Barta bounds for the 3dσ level of FB¹³⁺ at R = 1.2

An electron in ℝ³ has H = −½Δ − 9/r_A − 5/r_B in atomic units, with A and B fixed 1.2 apart. With ξ = (r_A+r_B)/1.2 and η = (r_B−r_A)/1.2, 3dσ is f(ξ)g(η), where f has no node and g has 2 nodes. We enclose its energy E without any integral.

Bounds are rounded outwards (lower ones down, upper ones up). Gaps come from the printed bounds.

For E = −(25/18)p², 2r_Ar_B(H−E) acts on fg as the sum of
X = −(ξ²−1)∂² − 2ξ∂ + p²(ξ²−1) − 16.8ξ and Y = −(1−η²)∂² + 2η∂ + p²(1−η²) − 4.8η.
X's lowest eigenvalue α and Y's third β grow with p and cancel at 3dσ, so α + β ≥ 0 at some p proves E ≥ −(25/18)p². Barta's inequality, applied between the nodes, keeps them within the ranges of Xf/f and Yg/g for trial functions with the right numbers of nodes. These ratios have poles unless Xf and Yg vanish at the nodes.

From below, take p = 3.316, t = (ξ−1)/(ξ+1) in [0,1), and f = (ξ+1)^(1.534) e^(−3.316ξ)h(t). Then Xf/f has the term (6.632×2.534 − 16.8)ξ ≥ 0.005488, and the rest is −11.7075 − 2.3532t − [t(1−t)²h″ + (1 − 12.196t − 2.068t²)h′]/h. Put h = exp(∫v dt) with v = 0.19. That makes the rest
−11.8975 − 0.0720t + 0.4651t² − 0.0361t³,
whose turning and end values are −11.8975 at t = 0, −11.9003 at 0.08 and −11.5405 at 1. Adding the ξ term's 0.005488, α ≥ −11.895.
Put g = (η+0.551)(η−0.826)exp(∫v dη) with v = ℓ + (η+0.551)(η−0.826)(−0.33 − 0.198η), where ℓ ≈ 0.7107 + 1.4078η has the least degree that makes Yg vanish at −0.551 and 0.826. Then Yg/g = 10.9959 − 4.8η − 10.9959η² − (1−η²)(2.3298 + 2.1842η + 1.4554η² − 1.2164η³ − 0.5532η⁴ + 0.1091η⁵ + 0.0392η⁶) + 2η(0.8609 + 1.5887η − 0.2756η² − 0.198η³) − (−3.3540 − 4.8282η − 6.6046η² + 1.2111η³ + 0.792η⁴), the last bracket coming from differentiating the factor (η+0.551)(η−0.826). That is
12.0201 − 0.4343η − 0.3395η² + 1.6384η³ + 0.8206η⁴ − 1.3255η⁵ − 0.5924η⁶ + 0.1091η⁷ + 0.0392η⁸,
whose turning and end values are 11.9603 at η = −1, 11.9065 at −0.85, 12.0864 at −0.26, 11.9007 at 0.37, 12.0749 at 0.84 and 11.9357 at 1. So β ≥ 11.900, α + β ≥ 0.005, and E ≥ −(25/18)(3.316)² ≥ −15.273. Here and below, coefficients are shown rounded, but each step and value uses the exact ones.

From above, take p = 3.29, and f = (ξ+1)^(1.553) e^(−3.29ξ)h(t). Then Xf/f has the term (6.58×2.553 − 16.8)ξ ≤ −0.00126, and the rest is −11.7717 − 2.4118t − [t(1−t)²h″ + (1 − 12.054t − 2.106t²)h′]/h. Put h = exp(∫v dt) with v = 0.17. That makes the rest
−11.9417 − 0.3915t + 0.4158t² − 0.0289t³,
whose turning and end values are −11.9417 at t = 0, −12.0372 at 0.50 and −11.9463 at 1. Adding the ξ term's −0.00126, α ≤ −11.943.
Put g = (η+0.535)(η−0.825)exp(∫v dη) with v = ℓ + (η+0.535)(η−0.825)(−0.361 − 0.105η), where ℓ ≈ 0.7183 + 1.3692η has the least degree that makes Yg vanish at −0.535 and 0.825. Then Yg/g = 10.8241 − 4.8η − 10.8241η² − (1−η²)(2.2905 + 2.0073η + 1.4159η² − 1.1893η³ − 0.2100η⁴ + 0.0694η⁵ + 0.0110η⁶) + 2η(0.8776 + 1.5202η − 0.3306η² − 0.105η³) − (−3.3780 − 5.0504η − 6.1062η² + 1.3831η³ + 0.42η⁴)
= 11.9117 − 0.0017η − 0.8029η² + 1.1524η³ + 0.9959η⁴ − 1.2587η⁵ − 0.2210η⁶ + 0.0694η⁷ + 0.0110η⁸,
whose turning and end values are 11.9333 at η = −1, 11.5403 at −0.73, 11.9117 at −0.001, 11.8681 at 0.41, 11.9420 at 0.83 and 11.8561 at 1. So β ≤ 11.942, α + β ≤ −0.001, and E ≤ −(25/18)(3.29)² ≤ −15.03.

At p = 3.316, α's floor −11.895 becomes −14.06 without the coefficient 0.19. At p = 3.316, β's floor 11.900 becomes 11.71 with the node −0.551 at −0.601, 11.29 with the node −0.551 at −0.501, 7.86 with the node 0.826 at 0.776, 9.29 with the node 0.826 at 0.876, 11.41 without the coefficient −0.33 and 11.59 without the coefficient −0.198. Without (ξ+1)^(1.534), Xf/f would fall like −10.168ξ and give no bound.

Tuning p, the nodes and the polynomials in the two exponents, of the listed degrees in t and η, gives these bounds on E. It starts from a fit to the finite-difference results below. The slack is how far the floors lie under α and β at the true p.
degrees | lower | upper | gap/(−E) | slack under α, β | time
0, 2 | −18.3 | −14.0 | 28% | 2, 0.5 | 50 ms
0, 3 | −17.8 | −14.7 | 20% | 2, 0.2 | 60 ms
1, 4 | −15.26 | −15.05 | 1.4% | 0.002, 0.05 | 80 ms
1, 5 | −15.197 | −15.142 | 0.36% | 0.002, 0.009 | 90 ms
2, 6 | −15.193 | −15.177 | 0.11% | 0.0003, 0.007 | 90 ms
3, 8 | −15.1833 | −15.1820 | 0.0086% | <10⁻⁶, 0.0005 | 0.1 s
4, 10 | −15.182619 | −15.182544 | 0.00049% | <10⁻⁶, 3×10⁻⁵ | 0.1 s

Finite differences, uncertified, give E ≈ −15.1826 and α = −β ≈ −11.92, with g vanishing at η ≈ −0.551 and 0.825.